An off-centre donor in a flat parabolic wire and a perpendicular magnetic field

The confinement has ω_x = 4, and B = 1 lies along z. In effective atomic units and without spin, H = ½(p + A)² + 8(x − 0.5)² − 1/r, with A = (0, x). Enclose E, the lowest level, in the 2D continuum.

Bounds, including intermediate ones, are rounded outwards (lower ones down, upper ones up). Gaps and percentages come from the printed numbers.

Expanded, H = H₀ − 1/r with H₀ = ½p² + 8.5x² − 8x + x p_y + 2. Its normal modes have Ω⁴ − 17Ω² = 0, or Ω = 0 and 4.123. So its spectrum starts at E₀ ≈ 2.062.

By the diamagnetic inequality, 0.425(p + A)² − 1/r ≥ −2/0.85. The rest of H is at least 0.778, so E ≥ −1.575. Giving 0.35p² to the attraction puts its level n = 1/2 at −2/0.7. Then H₀ − 0.35p² has Ω⁴ − 5.1Ω² = 0, or Ω = 0 and 2.258; and a classical minimum of −14/41, so it's at least 0.787. Together, E ≥ −2.071. From above, the trial function e^(−λr) with n, m = 1/2, 0 has ⟨H⟩ = 0.5λ² − 2λ + 2 + 6.375/λ², and λ = 2.7 gives E ≤ 1.120.

To prove E ≥ ε, show that H − ε has no negative eigenvalue. For a share t of the kinetic energy, write H − ε = [t(p² + λ²)/2 − 1/r] + W. The bracket is diagonal in the Sturmians, which are Coulomb functions with the common exponent λ and ⟨1/r⟩ = 1. Its entries are tλn − 1, with n = radial nodes + |m| + ½, so only the first few are negative. If W ≥ 0, then W ≥ WP(PWP)⁻¹PW for any projector P (Aronszajn), and with P on a few Sturmians that leaves a finite matrix. For one function φ, with w = ⟨s, Wφ⟩ on each Sturmian s, the determinant changes sign, so that one negative eigenvalue is lifted, if ⟨φ, Wφ⟩ + Σw²/(tλn − 1) < 0. Sturmians left out of a table have w = 0.

Take t = 0.34, λ = 3.5 and ε = −0.48. Then H₀ − 0.17p² has Ω⁴ − 11.22Ω² = 0, or Ω = 0 and 3.3496; and a classical minimum of −34/511, so it's at least 1.6082. That is at least ε + tλ²/2 = 1.6025, so W ≥ 0. For the single Sturmian φ with n, m = 1/2, 0,
  Wφ = [1.155/r − 3.645 + 8.5x² − 8x + x p_y]φ.
The table has each operator's element between s and φ at λ = 1. By scaling, w is their sum with the weights −3.645/3.5 ≈ −1.0414, 8.5/3.5³ ≈ 0.19825, −8/3.5² ≈ −0.65306 and 1/3.5 ≈ 0.28571, plus 1.155 for s = φ.
s (n, m) | overlap | x² | x | x p_y | w | tλn − 1 | w²/(tλn − 1)
1/2, 0 | 1/2 | 3/8 | 0 | 0 | 0.7086 | −0.405 | −1.240
3/2, 0 | −1/2 | −9/8 | 0 | 0 | 0.2977 | 0.785 | 0.1129
3/2, 1 | 0 | 0 | 3√2/8 | 0 | −0.3463 | 0.785 | 0.1528
3/2, −1 | 0 | 0 | 3√2/8 | 0 | −0.3463 | 0.785 | 0.1528
5/2, 0 | 0 | 9/8 | 0 | 0 | 0.2230 | 1.975 | 0.02518
5/2, 1 | 0 | 0 | −√6/8 | 0 | 0.2000 | 1.975 | 0.02025
5/2, −1 | 0 | 0 | −√6/8 | 0 | 0.2000 | 1.975 | 0.02025
5/2, 2 | 0 | 5√6/16 | 0 | √6/8 | 0.2392 | 1.975 | 0.02897
5/2, −2 | 0 | 5√6/16 | 0 | −√6/8 | 0.06427 | 1.975 | 0.0021
7/2, 0 | 0 | −3/8 | 0 | 0 | −0.07434 | 3.165 | 0.0017
7/2, 2 | 0 | −√30/16 | 0 | 0 | −0.06787 | 3.165 | 0.0015
7/2, −2 | 0 | −√30/16 | 0 | 0 | −0.06787 | 3.165 | 0.0015
The last column and ⟨φ, Wφ⟩ = 0.7086 add up to −0.011 < 0. That lifts the bracket's only negative entry, so E ≥ −0.48.

A mixture φ = Σ c·s does better, at t = 0.38, λ = 3 and ε = −0.3. Then H₀ − 0.19p² has Ω⁴ − 10.54Ω² = 0, or Ω = 0 and 3.24654; and a classical minimum of −38/477, so it's at least 1.5436. That covers ε + tλ²/2 = 1.41. With ⟨X⟩ for ⟨s, Xφ⟩ at λ = 3,
  w = ⟨s, Wφ⟩ = 1.86·n·c − 2.2⟨1⟩ + 8.5⟨x²⟩ − 8⟨x⟩ + ⟨x p_y⟩.
s (n, m) | c | ⟨1⟩ | ⟨x²⟩ | ⟨x⟩ | ⟨x p_y⟩ | w | tλn − 1 | w²/(tλn − 1)
1/2, 0 | 10 | 1.6667 | 0.13889 | 0.11785 | 0 | 5.871 | −0.43 | −80.16
3/2, 0 | 0 | −1.667 | −0.4167 | −0.3536 | 0 | 2.954 | 0.71 | 12.29
3/2, 1 | 1 | 0.5000 | 0.2083 | 0.5893 | 0.2500 | −1.004 | 0.71 | 1.420
3/2, −1 | 1 | 0.5000 | 0.2083 | 0.5893 | −0.2500 | −1.504 | 0.71 | 3.186
5/2, 0 | 0 | 0 | 0.4167 | 0.3536 | 0 | 0.7132 | 1.85 | 0.27
5/2, 1 | 0 | −0.2886751 | −0.3608439 | −0.3402069 | −0.2886751 | 8.922e-4 | 1.85 | 4.3e-7
5/2, −1 | 0 | −0.28868 | −0.36084 | −0.34021 | 0.28868 | 0.5783 | 1.85 | 0.18
5/2, 2 | 0 | 0 | 0.2835 | 0.2406 | 1.021 | 1.506 | 1.85 | 1.226
5/2, −2 | 0 | 0 | 0.283506 | 0.240563 | −1.02062 | −0.5353 | 1.85 | 0.15
7/2, 0 | 0 | 0 | −0.13889 | −0.11785 | 0 | −0.2378 | 2.99 | 0.019
7/2, 1 | 0 | 0 | 0.2552 | 0 | 0.1021 | 2.271 | 2.99 | 1.725
7/2, −1 | 0 | 0 | 0.2552 | 0 | −0.1021 | 2.067 | 2.99 | 1.429
7/2, 2 | 0 | 0 | −0.1268 | −0.1076 | 0 | −0.2170 | 2.99 | 0.016
7/2, −2 | 0 | 0 | −0.1268 | −0.1076 | 0 | −0.2170 | 2.99 | 0.016
7/2, 3 | 0 | 0 | 0.1537 | 0 | 0.3953 | 1.702 | 2.99 | 0.9688
7/2, −3 | 0 | 0 | 0.15372 | 0 | −0.39528 | 0.9113 | 2.99 | 0.28
9/2, 1 | 0 | 0 | −0.06588 | 0 | 0 | −0.5600 | 4.13 | 0.076
9/2, −1 | 0 | 0 | −0.06588 | 0 | 0 | −0.5600 | 4.13 | 0.076
9/2, 3 | 0 | 0 | −0.05810 | 0 | 0 | −0.4939 | 4.13 | 0.059
9/2, −3 | 0 | 0 | −0.05810 | 0 | 0 | −0.4939 | 4.13 | 0.059
Here Σ cw = 56.20 and the last column sums to −56.71. Their total is negative, so E ≥ −0.3.

Now P takes all Sturmians with n ≤ N. The upper bound is Rayleigh–Ritz's in the same shells, with its own λ, and both are checked in interval arithmetic.
N | functions | λ | t | lower | upper | gap/binding | seconds, given λ
1/2 | 1 | 3.5 | 0.34 | −0.48 | 1.2 | 0.79 | 0.01
3/2 | 4 | 3 | 0.38 | −0.22 | 0.13 | 0.16 | 0.01
5/2 | 9 | 4 | 0.238 | −0.152 | 0.021 | 0.081 | 0.02
9/2 | 25 | 3 | 0.367 | −0.087 | −0.059 | 0.013 | 0.02
13/2 | 49 | 5 | 0.155 | −0.0768 | −0.0701 | 0.0031 | 0.03
19/2 | 100 | 5 | 0.155 | −0.07276 | −0.07225 | 2.4e-4 | 0.06
27/2 | 196 | 5 | 0.155 | −0.072396 | −0.0723702 | 1.2e-5 | 0.1
39/2 | 400 | 6 | 0.11 | −0.07237453 | −0.07237413 | 1.9e-7 | 0.3
With E₀ ≈ 2.061552813, the binding energy obeys 2.13392694 ≤ E₀ − E ≤ 2.13392735, and relative gaps use its lower end. The earlier lower bounds fall short of the best upper one by 70% (diamagnetic inequality), 94% (shared kinetic energy), 19% (one-function projection) and 11% (mixture). For a host like CdTe (mass 0.1, permittivity 10) the energy unit is 27.2 meV, so this level lies about 58.0 meV below E₀ at 23.5 T.

Perturbation theory from −2 adds 3.59375 at first order, and −2.805 (|m| = 0), −5.25 (|m| = 1) and −1.546 (|m| = 2) at second order. Its total, −8.01, is below the best lower bound by 372% of the binding energy.

Keeping only the lowest angular momenta, at N = 27/2 and the same λ, with t searched afresh:
max abs(m) | its weight in ψ at N = 39/2 (uncertified) | lower | upper
0 | 0.8277 | −0.55 | 1.0
1 | 0.1547 | −0.147 | 0.04
2 | 0.0115 | −0.120 | −0.024
3 | 0.0048 | −0.0820 | −0.060
4 | 8.5e-4 | −0.0809 | −0.0661

The best Ritz function's moments (uncertified), with the first trial's in brackets, are ⟨1/r⟩ ≈ 3.67 (5.40), ⟨x²⟩ ≈ 0.185 (0.103), ⟨y²⟩ ≈ 0.204 (0.103), ⟨x⟩ ≈ 0.272 (0) and ⟨L_z⟩ ≈ −0.0483 (0).

Varying the offset, which leaves E₀ the same:
offset | binding at least | at most
0.05 | 3.1794 | 3.1795
0.3 | 2.7796 | 2.7798
0.5 | 2.1339 | 2.1340
0.65 | 1.5888 | 1.5889

The lowest level of H + gx is concave in g, and its slope is the mean ⟨x⟩. So the chords between lower bounds at ±g and E ≤ −0.07237413 enclose that mean.
g | lower at g | lower at −g | mean ≥ | ≤
2 | 0.37405589 | −0.74010533 | 0.22 | 0.34
0.2 | −0.01898518 | −0.12795481 | 0.266 | 0.278
0.02 | −0.06693824 | −0.07783273 | 0.2717 | 0.2730